A sum of squares for an Anderson impurity model on a star with five arms

The operator cᵢσ removes an electron of spin σ, with nᵢσ = c†ᵢσcᵢσ and nᵢ = nᵢ↑ + nᵢ↓. Summing over both spins, over all sites and over the bonds 1–2, 1–3, 1–4, 1–5, 1–6, H = −Σ t(c†ᵢσcⱼσ + h.c.) + Σ U nᵢ↑nᵢ↓ + Σ ε nᵢ. There are N particles. Enclose the lowest eigenvalue E₀ for
  t = 2; U = 4 on site 1 and 0 elsewhere; ε = −1 on site 1 and 0 elsewhere; N = 6

Bounds are rounded outwards (lower ones down, upper ones up). Percentages come from the rounded numbers as printed.

The aim is to write the energy as a constant plus squares A†A, whose means cannot be negative. H is unchanged by complex conjugation, ↑ ↔ ↓ and the site permutations (2 3 4 5 6) and (2 3). Average the ground state over the group that these generate, and write ≃ between operators that then have equal means. Then H ≃ −2n₁↑ − 40c†₁↑c₂↑ + 4n₁↑n₁↓. Take
  A₁ = 9c₁↑ − 4c₂↑ − 4c₃↑ − 4c₄↑ − 4c₅↑ − 4c₆↑ + 2n₁↓c₁↑
    A₁†A₁ = 81n₁↑ + 16n₂↑ + 16n₃↑ + 16n₄↑ + 16n₅↑ + 16n₆↑ + 40n₁↑n₁↓ − (36c†₁↑c₂↑ + 36c†₁↑c₃↑ + 36c†₁↑c₄↑ + 36c†₁↑c₅↑ + 36c†₁↑c₆↑ − 16c†₂↑c₃↑ − 16c†₂↑c₄↑ − 16c†₂↑c₅↑ − 16c†₂↑c₆↑ − 16c†₃↑c₄↑ − 16c†₃↑c₅↑ − 16c†₃↑c₆↑ − 16c†₄↑c₅↑ − 16c†₄↑c₆↑ − 16c†₅↑c₆↑ + 8n₁↓c†₁↑c₂↑ + 8n₁↓c†₁↑c₃↑ + 8n₁↓c†₁↑c₄↑ + 8n₁↓c†₁↑c₅↑ + 8n₁↓c†₁↑c₆↑ + h.c.) ≃ 81n₁↑ + 80n₂↑ − 360c†₁↑c₂↑ + 320c†₂↑c₃↑ + 40n₁↑n₁↓ − 80n₁↑c†₁↓c₂↓
  A₂ = 9c†₁↑ + 4c†₂↑ + 4c†₃↑ + 4c†₄↑ + 4c†₅↑ + 4c†₆↑ − 2n₁↓c†₁↑
    A₂†A₂ = 161 − 81n₁↑ − 32n₁↓ − 16n₂↑ − 16n₃↑ − 16n₄↑ − 16n₅↑ − 16n₆↑ + 32n₁↑n₁↓ − (36c†₁↑c₂↑ + 36c†₁↑c₃↑ + 36c†₁↑c₄↑ + 36c†₁↑c₅↑ + 36c†₁↑c₆↑ + 16c†₂↑c₃↑ + 16c†₂↑c₄↑ + 16c†₂↑c₅↑ + 16c†₂↑c₆↑ + 16c†₃↑c₄↑ + 16c†₃↑c₅↑ + 16c†₃↑c₆↑ + 16c†₄↑c₅↑ + 16c†₄↑c₆↑ + 16c†₅↑c₆↑ − 8n₁↓c†₁↑c₂↑ − 8n₁↓c†₁↑c₃↑ − 8n₁↓c†₁↑c₄↑ − 8n₁↓c†₁↑c₅↑ − 8n₁↓c†₁↑c₆↑ + h.c.) ≃ 161 − 113n₁↑ − 80n₂↑ − 360c†₁↑c₂↑ − 320c†₂↑c₃↑ + 32n₁↑n₁↓ + 80n₁↑c†₁↓c₂↓
Let W = A₁†A₁ + A₂†A₂, and compare it with the energy term by term:
operator | coefficient in W | in 18H
c†₁↑c₂↑ | −360 − 360 = −720 | −720
n₁↑n₁↓ | 40 + 32 = 72 | 72
n₁↑ | 81 − 113 = −32 | −36
n₂↑ | 80 − 80 = 0 | 0
c†₂↑c₃↑ | 320 − 320 = 0 | 0
n₁↑c†₁↓c₂↓ | −80 + 80 = 0 | 0
1 | 161 | 0
So 18H ≃ W − 161 − 4n₁↑. As ⟨W⟩ ≥ 0 and products of n's have means in [0, 1] and the other terms in [−½, ½], E₀ ≥ (−161 − 4)/18 = −55/6 ≥ −9.1667.

For an upper bound, fill the orthogonal orbitals (0, −1, −1, 0, 2, 0), (2, 1, 1, 1, 1, 1) and (0, −2, 4, −3, 1, 0) with both spins. Then γᵢⱼ = ⟨c†ᵢcⱼ⟩ for one spin is the sum of vᵢvⱼ/|v|² over the orbitals v, so γ₁₁ = 4/9, γ₂₂ = γ₄₄ = 37/90, γ₃₃ = γ₅₅ = 73/90, γ₆₆ = 1/9, γ₁₂ = γ₁₃ = γ₁₄ = γ₁₅ = γ₁₆ = 2/9. By Wick's theorem, ⟨nᵢnⱼ⟩ = γᵢᵢγⱼⱼ − γᵢⱼ², without the last term for opposite spins, so ⟨n₁↑n₁↓⟩ = 16/81. This gives −40·(2/9) = −80/9 from the hopping, 4·(16/81) = 64/81 from the interaction and −2·(4/9) = −8/9 from the site terms. So ⟨H⟩ = −728/81 ≤ −8.9876.

Hence −9.1667 ≤ E₀ ≤ −8.9876, a gap of 2.0% of the energy that the trial state gains by hopping (8.889). Numerically (uncertified) E₀ ≈ −9.0444, so the lower bound has 68% of the slack.